Two electrons on a 4-sphere, between two solvable couplings

Two electrons on the surface of a 4-sphere in ℝ⁵ have H = −½(∇₁² + ∇₂²) + V, with V = 2/r along the chord r, for unit radius. For a radius of 2 bohr the energy is E/4 hartree. E is the lowest level of symmetry ³Pᵉ, whose states are functions of r times x₁y₂ − x₂y₁.

Bounds are rounded outwards (lower ones down, upper ones up), and λ's fraction of the way between the solvable couplings is rounded down. Relative errors come from the printed numbers.

Write the state as f(r) times the free state with orbital momenta 1 and 1. On f, H = 4 + K + V, and means ⟨…⟩ have the weight r⁵(4 − r²)² on [0, 2]. Here Krᵏ = ¼k(k + 10) rᵏ − k(k + 4) rᵏ⁻². With V = λ/r and ε = E − 4, f = Σcₖrᵏ needs k(k + 4)cₖ = λcₖ₋₁ + [¼(k − 2)(k + 8) − ε]cₖ₋₂, with c₀ = 1.

At λ = 0, f = 1 has ε = 0.

To end at degree 1 the series needs ε = 11/4, and then c₁ = (1/5)λ and c₂ = −11/48 + (1/60)λ². The largest zero of c₂, λ² = 55/4, λ ≈ 3.70810, gives the nodeless ground state f ≈ 1 + 0.7416r.

ε(λ) is concave, being a minimum of linear functions, and λ = 2 lies at least 0.53935 of the way from 0 to 3.70810, so ε ≥ 0.53935 × 11/4 ≥ 1.483. The two exact states, used as trial states, give the tangents 2 × 0.76190 ≤ 1.524 and 11/4 − 1.7081 × 0.72377 ≤ 1.514, whose slopes are their means of 1/r.

At λ = 2 itself, take ε = 0.8, the best from a scan, and stop at degree 1, working with exact coefficients and rounding only for display:
f ≈ 1 + 0.4r
(K + V − 0.8)f ≈ 0.7800r.
Both are positive, so Barta gives ε ≥ 0.8.

⟨Krᵏ⟩ = 0 and ⟨r⟩ = 320/231 give ⟨r²⟩ = 2. So Barta's unrounded f has ⟨f²⟩ ≈ 2.4282, mean 0.8 + 0.701961 and variance 0.008357. The second level is 6 at λ = 0, and it rises with λ, so Temple subtracts 0.008357/(6 − 1.501961).

Against the estimate ε ≈ 1.50064446 from 14 powers:
method | ε | relative error
chord | ≥ 1.483 | 1.2%
series of degree 1 | ≥ 0.8 | 47%
Temple | ≥ 1.50010 | 0.036%
better tangent | ≤ 1.514 | 0.89%
mean of Barta's f | ≤ 1.5020 | 0.090%
Hence 5.50010 ≤ E ≤ 5.5020.